A sum of squares for free fermions on an open ladder of four rungs

The c are fermion operators, and n = c†c. There are N particles. Enclose the lowest eigenvalue E₀ of
  (a) H = 2n₃ + 2n₄ + 2n₅ + 2n₆ − (c†₁c₂ + c†₁c₃ + c†₂c₄ + 3c†₃c₄ + c†₃c₅ + c†₄c₆ + 3c†₅c₆ + c†₅c₇ + c†₆c₈ + c†₇c₈ + h.c.); N = 4
  (b) H = −(c†₁c₂ + c†₁c₃ + c†₂c₄ + c†₃c₄ + c†₃c₅ + c†₄c₆ + c†₅c₆ + c†₅c₇ + c†₆c₈ + c†₇c₈ + h.c.); N = 4

Bounds are rounded outwards (lower ones down, upper ones up). Unless stated otherwise, percentages come from the rounded numbers as printed.

(a) The aim is to write the energy as a constant plus squares A†A, whose means cannot be negative. H is unchanged by complex conjugation and the site permutations (1 2)(3 4)(5 6)(7 8) and (1 7)(2 8)(3 5)(4 6). Average the ground state over the group that these generate, and write ≃ between operators that then have equal means. Then H ≃ 8n₃ − 4c†₁c₂ − 8c†₁c₃ − 12c†₃c₄ − 4c†₃c₅. Take
  A₁ = c₃ − 4c₅ + 4c₆ + c₇ − c₈
    A₁†A₁ = n₃ + 16n₅ + 16n₆ + n₇ + n₈ − (4c†₃c₅ − 4c†₃c₆ − c†₃c₇ + c†₃c₈ + 16c†₅c₆ + 4c†₅c₇ − 4c†₅c₈ − 4c†₆c₇ + 4c†₆c₈ + c†₇c₈ + h.c.) ≃ 2n₁ + 33n₃ − 2c†₁c₂ − 16c†₁c₃ + 16c†₁c₄ + 2c†₁c₅ − 2c†₁c₆ − 32c†₃c₄ − 8c†₃c₅ + 8c†₃c₆
  A₂ = 3c†₅ + 3c†₆ + 5c†₇ + 5c†₈
    A₂†A₂ = 68 − 9n₅ − 9n₆ − 25n₇ − 25n₈ − (9c†₅c₆ + 15c†₅c₇ + 15c†₅c₈ + 15c†₆c₇ + 15c†₆c₈ + 25c†₇c₈ + h.c.) ≃ 68 − 50n₁ − 18n₃ − 50c†₁c₂ − 60c†₁c₃ − 60c†₁c₄ − 18c†₃c₄
  A₃ = c†₃ + c†₄ + c†₅ + c†₆
    A₃†A₃ = 4 − n₃ − n₄ − n₅ − n₆ − (c†₃c₄ + c†₃c₅ + c†₃c₆ + c†₄c₅ + c†₄c₆ + c†₅c₆ + h.c.) ≃ 4 − 4n₃ − 4c†₃c₄ − 4c†₃c₅ − 4c†₃c₆
  (Σn − 4) ≃ −4 + 4n₁ + 4n₃, whose mean is 0
Let W = 15A₁†A₁ + 4A₂†A₂ + 30A₃†A₃ + 44(Σn − 4), and compare it with the energy term by term:
operator | coefficient in W | in 60H
c†₁c₂ | 15·(−2) + 4·(−50) = −230 | −240
c†₁c₃ | 15·(−16) + 4·(−60) = −480 | −480
c†₃c₄ | 15·(−32) + 4·(−18) + 30·(−4) = −672 | −720
c†₃c₅ | 15·(−8) + 30·(−4) = −240 | −240
n₃ | 15·33 + 4·(−18) + 30·(−4) + 44·4 = 479 | 480
c†₃c₆ | 15·8 + 30·(−4) = 0 | 0
c†₁c₅ | 15·2 = 30 | 0
c†₁c₆ | 15·(−2) = −30 | 0
c†₁c₄ | 15·16 + 4·(−60) = 0 | 0
n₁ | 15·2 + 4·(−50) + 44·4 = 6 | 0
1 | 4·68 + 30·4 + 44·(−4) = 216 | 0
So 60H ≃ W − 216 − 6n₁ + n₃ − 10c†₁c₂ − 30c†₁c₅ + 30c†₁c₆ − 48c†₃c₄. As ⟨W⟩ ≥ 0 and products of n's have means in [0, 1] and the other terms in [−½, ½], E₀ ≥ (−216 − 6 − 5 − 15 − 15 − 24)/60 = −281/60 ≥ −4.6834.

For an upper bound, take the product (unnormalized; a ket lists its sites' occupations, and its own creation operators stand in the order of those sites):
  |10⟩ + |01⟩ on sites 1 and 2, with ⟨c†₁c₂⟩ = 1/2
  |1010⟩ + |1001⟩ + |0110⟩ + |0101⟩ on sites 3, 4, 5 and 6, with ⟨c†₃c₄⟩ = ⟨c†₅c₆⟩ = ⟨n₃⟩ = ⟨n₄⟩ = ⟨n₅⟩ = ⟨n₆⟩ = 1/2, ⟨c†₃c₅⟩ = ⟨c†₄c₆⟩ = 0
  |10⟩ + |01⟩ on sites 7 and 8, with ⟨c†₇c₈⟩ = 1/2
The blocks are created one after another. Between two of them, hopping has mean 0, and densities are independent. This gives −16·(1/2) = −8 from the hopping and 8·(1/2) = 4 from the site terms. So ⟨H⟩ = −4.

Hence −4.6834 ≤ E₀ ≤ −4, a gap of 8.5% of the energy that the trial state gains by hopping (8). Numerically (uncertified) E₀ ≈ −4.0000, so the lower bound has all of the slack. Of the unrounded lower bound's slack in the ground state, in shares rounded to add up, the squares in turn hold 18%, 0%, 0%, and the leftover terms 82%.

(b) Average as before. Then H ≃ −4c†₁c₂ − 8c†₁c₃ − 4c†₃c₄ − 4c†₃c₅. Take
  A₁ = c₁ + 2c₂ − 6c₃ + c₄ + 7c₅ − 2c₆ − 3c₇
    A₁†A₁ = n₁ + 4n₂ + 36n₃ + n₄ + 49n₅ + 4n₆ + 9n₇ + (2c†₁c₂ − 6c†₁c₃ + c†₁c₄ + 7c†₁c₅ − 2c†₁c₆ − 3c†₁c₇ − 12c†₂c₃ + 2c†₂c₄ + 14c†₂c₅ − 4c†₂c₆ − 6c†₂c₇ − 6c†₃c₄ − 42c†₃c₅ + 12c†₃c₆ + 18c†₃c₇ + 7c†₄c₅ − 2c†₄c₆ − 3c†₄c₇ − 14c†₅c₆ − 21c†₅c₇ + 6c†₆c₇ + h.c.) ≃ 14n₁ + 90n₃ + 4c†₁c₂ − 50c†₁c₃ − 10c†₁c₄ + 42c†₁c₅ + 18c†₁c₆ − 6c†₁c₇ − 12c†₁c₈ − 40c†₃c₄ − 88c†₃c₅ + 38c†₃c₆
  A₂ = 6c₅ − 6c₆ − 10c₇ + 9c₈
    A₂†A₂ = 36n₅ + 36n₆ + 100n₇ + 81n₈ − (36c†₅c₆ + 60c†₅c₇ − 54c†₅c₈ − 60c†₆c₇ + 54c†₆c₈ + 90c†₇c₈ + h.c.) ≃ 181n₁ + 72n₃ − 180c†₁c₂ − 228c†₁c₃ + 228c†₁c₄ − 72c†₃c₄
  A₃ = 2c†₂ − 5c†₃ − c†₄ − 10c†₅ − 6c†₆ − 9c†₇ − 6c†₈
    A₃†A₃ = 283 − 4n₂ − 25n₃ − n₄ − 100n₅ − 36n₆ − 81n₇ − 36n₈ + (10c†₂c₃ + 2c†₂c₄ + 20c†₂c₅ + 12c†₂c₆ + 18c†₂c₇ + 12c†₂c₈ − 5c†₃c₄ − 50c†₃c₅ − 30c†₃c₆ − 45c†₃c₇ − 30c†₃c₈ − 10c†₄c₅ − 6c†₄c₆ − 9c†₄c₇ − 6c†₄c₈ − 60c†₅c₆ − 90c†₅c₇ − 60c†₅c₈ − 54c†₆c₇ − 36c†₆c₈ − 54c†₇c₈ + h.c.) ≃ 283 − 121n₁ − 162n₃ − 108c†₁c₂ − 248c†₁c₃ − 208c†₁c₄ − 78c†₁c₅ − 38c†₁c₆ + 24c†₁c₇ + 36c†₁c₈ − 130c†₃c₄ − 112c†₃c₅ − 80c†₃c₆
  (Σn − 4) ≃ −4 + 4n₁ + 4n₃, whose mean is 0
Let W = 2A₁†A₁ + A₂†A₂ + A₃†A₃ − 22(Σn − 4):
operator | in W | in 72H
c†₁c₂ | 2·4 − 180 − 108 = −280 | −288
c†₁c₃ | 2·(−50) − 228 − 248 = −576 | −576
c†₃c₄ | 2·(−40) − 72 − 130 = −282 | −288
c†₃c₅ | 2·(−88) − 112 = −288 | −288
n₁ | 2·14 + 181 − 121 − 22·4 = 0 | 0
c†₁c₄ | 2·(−10) + 228 − 208 = 0 | 0
c†₁c₅ | 2·42 − 78 = 6 | 0
c†₁c₆ | 2·18 − 38 = −2 | 0
c†₁c₇ | 2·(−6) + 24 = 12 | 0
c†₁c₈ | 2·(−12) + 36 = 12 | 0
n₃ | 2·90 + 72 − 162 − 22·4 = 2 | 0
c†₃c₆ | 2·38 − 80 = −4 | 0
1 | 283 − 22·(−4) = 371 | 0
So 72H ≃ W − 371 − 2n₃ − 8c†₁c₂ − 6c†₁c₅ + 2c†₁c₆ − 12c†₁c₇ − 12c†₁c₈ − 6c†₃c₄ + 4c†₃c₆. Thus E₀ ≥ (−371 − 2 − 4 − 3 − 1 − 6 − 6 − 3 − 2)/72 = −199/36 ≥ −5.5278.

For an upper bound, fill the orthogonal orbitals (−2, −1, −2, 0, 0, 2, 1, 2), (1, 1, 0, 0, 0, 0, 1, 1), (0, 0, 1, 1, 1, 1, 0, 0) and (0, 2, −1, 2, −2, 1, −2, 0). Then γᵢⱼ = ⟨c†ᵢcⱼ⟩ is the sum of vᵢvⱼ/|v|² over the orbitals v, so γ₁₁ = γ₄₄ = γ₅₅ = γ₈₈ = 17/36, γ₂₂ = γ₃₃ = γ₆₆ = γ₇₇ = 19/36, γ₁₂ = γ₃₅ = γ₄₆ = γ₇₈ = 13/36, γ₁₃ = γ₂₄ = γ₅₇ = γ₆₈ = 2/9, γ₃₄ = γ₅₆ = 5/36. This gives −8·(13/36) − 8·(2/9) − 4·(5/36) = −47/9 from the hopping. So ⟨H⟩ = −47/9 ≤ −5.2222.

Hence −5.5278 ≤ E₀ ≤ −5.2222, a gap of 5.9% of the energy that the trial state gains by hopping (5.222). Numerically E₀ ≈ −5.2361, so the lower bound has 95% of the slack. The squares hold under 1%, 2%, 2%, and the leftover terms 96%.